Free energy of the spin-½ Heisenberg antiferromagnet on the bilayer triangular lattice with two types of bond at T = 5

The infinite bilayer triangular lattice has sites A and B in each cell (x,y). With a bare letter meaning cell 0, the bonds of type 1 are the translates of A–A(1,0), A–A(0,1), A–A(1,−1), B–B(1,0), B–B(0,1) and B–B(1,−1); those of type 2 are the translates of A–B. Each site has Pauli matrices σ = (X, Y, Z), and H is the sum of σᵢ·σⱼ over bonds of type 1 and (1/2) σᵢ·σⱼ over bonds of type 2. Bound f = −T ln tr e^(−H/T) per site.

Bounds are rounded outwards (lower ones down, upper ones up). Gaps and their scale Δ come from the printed numbers, and Δ is rounded up.

Cover the lattice with copies of a tile of N sites. The product of their Gibbs states gives Nf ≤ −T ln tr e^(−H_tile/T) + ⟨cut bonds⟩ (Gibbs–Bogoliubov). For a lower bound, put bonds related by H's symmetries in one class, and divide each coupling in the tile by the share of its class that the tiles keep. H is then the mean of that tiling's symmetric images, and as f is concave in H, Nf is at least the scaled tile's free energy.

The tile 1 = A, 2 = B has these levels.
total spin 0: −3/2
total spin 1: 1/2
The trace is e^(3/10) + 3e^(−1/10) ≈ 4.0644, and the cut bonds average zero, so f ≤ −3.5056. It lacks a class of bond, and so gives no lower bound.

The tile 1 = A, 2 = B, 3 = A(0,1), 4 = B(0,1), repeated by (1,0) and (0,2), has these levels.
total spin 0: −3 − 2√3, −3 + 2√3
total spin 1: −3, −1, 1
total spin 2: 3
The trace is e^(1.2928) + 3e^(3/5) + 3e^(1/5) + e^(−0.0928) + 3e^(−1/5) + 5e^(−3/5) ≈ 18.885, so f ≤ −3.6729. Scaling 1–3, 2–4 by 6 makes the trace e^(7.213) + 3e^(13/5) + 3e^(11/5) + e^(−2.01) + 3e^(−11/5) + 5e^(−13/5) ≈ 1425.3, so f ≥ −9.0777.

The tile 1 = A, 2 = B, 3 = A(1,0), 4 = B(1,0), 5 = A(0,1), 6 = B(0,1), repeated by (3,0) and (1,1), has these levels.
total spin 0: (−5 − 4√10)/2, −13/2 (×2), −9/2, (−5 + 4√10)/2
total spin 1: −13/2 (×3), (−1 − 4√6)/2, −1/2 (×4), (−1 + 4√6)/2
total spin 2: −1/2 (×2), 3/2 (×2), 11/2
total spin 3: 15/2
The trace is e^(1.76) + 11e^(13/10) + 3e^(1.08) + e^(9/10) + 22e^(1/10) + … ≈ 94.15, so f ≤ −3.7874. Scaling 1–3, 2–4, 1–5, 3–5, 2–6, 4–6 by 3 makes the trace e^(4.12) + 5e^(37/10) + 6e^(3.61) + 3e^(3.45) + e^(33/10) + … ≈ 639.56, so f ≥ −5.3840.

These are the bounds from the tiles found to keep the most squared coupling, with times that leave out that search.
N | bonds kept | f ≥ | f ≤ | time
2 | 1 of 7 | – | −3.5056 | <0.01 s
4 | 4 of 14 | −9.0777 | −3.6729 | 0.01 s
6 | 9 of 21 | −5.3840 | −3.7874 | 0.02 s
8 | 14 of 28 | −5.1623 | −3.8498 | 0.04 s
10 | 19 of 35 | −4.9726 | −3.8851 | 0.2 s
12 | 24 of 42 | −4.8850 | −3.9088 | 3 s

Now order the sites by y, then x, then letter. Give each a shield, a few earlier sites, and let h be its bonds to earlier sites. By strong subadditivity, f is at least the mean over sites of ⟨h⟩ − T[S(site and shield) − S(shield)]. Each term alone is at least −T ln λmax(R), where R is e^(−h/T) traced over the site.
A has the earlier neighbours A(−1,0), A(1,−1), A(0,−1), and R has eigenvalues 2.139 (×4), 2.725 (×4). Its shield then grows by A(2,−1), B(−1,0), B(1,−1).
B has the earlier neighbours A, B(−1,0), B(1,−1), B(0,−1), and R has eigenvalues 2.037 (×2), 2.218 (×6), 2.518 (×3), 2.910 (×5). Its shield then grows by B(2,−1), B(3,−1).
So −(5/2) ln(2.725 × 2.910) gives f ≥ −5.18. The Markov entropy decomposition instead minimizes that mean over density matrices that agree wherever their images under H's symmetries overlap, with shields grown to k sites. Its gap to the best tiling's f ≤ −3.9088 is given relative to Δ = 0.815, the most that the best lower bound lets f lie below −T ln 2.
k | unknown averages | f ≥ | gap/Δ | time
3 | 16 | −4.4483 | 66% | 0.2 s
4 | 34 | −4.3495 | 54% | 0.3 s
5 | 149 | −4.2937 | 47% | 2 s
6 | 609 | −4.2800 | 46% | 14 s

These are some uncertified averages in the density matrices that attain those bounds, with a dash where none of them holds the sites.
average | k = 3 | k = 4 | k = 6
⟨XX⟩ on A, A(1,0) | −0.175 | −0.161 | −0.156
⟨XX⟩ on A, B | −0.214 | −0.214 | −0.131
⟨ZZ⟩ on A, A(2,−1) | 0.333 | 0.127 | 0.076
⟨ZZ⟩ on A(−1,0), A(2,−1) | – | −0.261 | −0.033
⟨ZZ⟩ on A(0,−1), A(2,−1) | – | −0.186 | −0.092
⟨ZZ⟩ on A, B(−1,0) | 0.203 | 0.193 | 0.060

With translations as the only lattice symmetry, k = 5 gives −4.3327. For comparison, the high-temperature series −T ln 2 − (75/16)T⁻¹ + (47/16)T⁻² + (1681/128)T⁻³ is no bound. It is set beside the bounds on f here.
T | k = 5 ≥ | tiles ≤ | series
20 | −14.091 | −13.983 | −14.088
10 | −7.374 | −7.166 | −7.358
5 | −4.294 | −3.908 | −4.181
5/2 | −3.139 | −2.494 | −2.297
5/4 | −2.891 | −2.012 | 3.988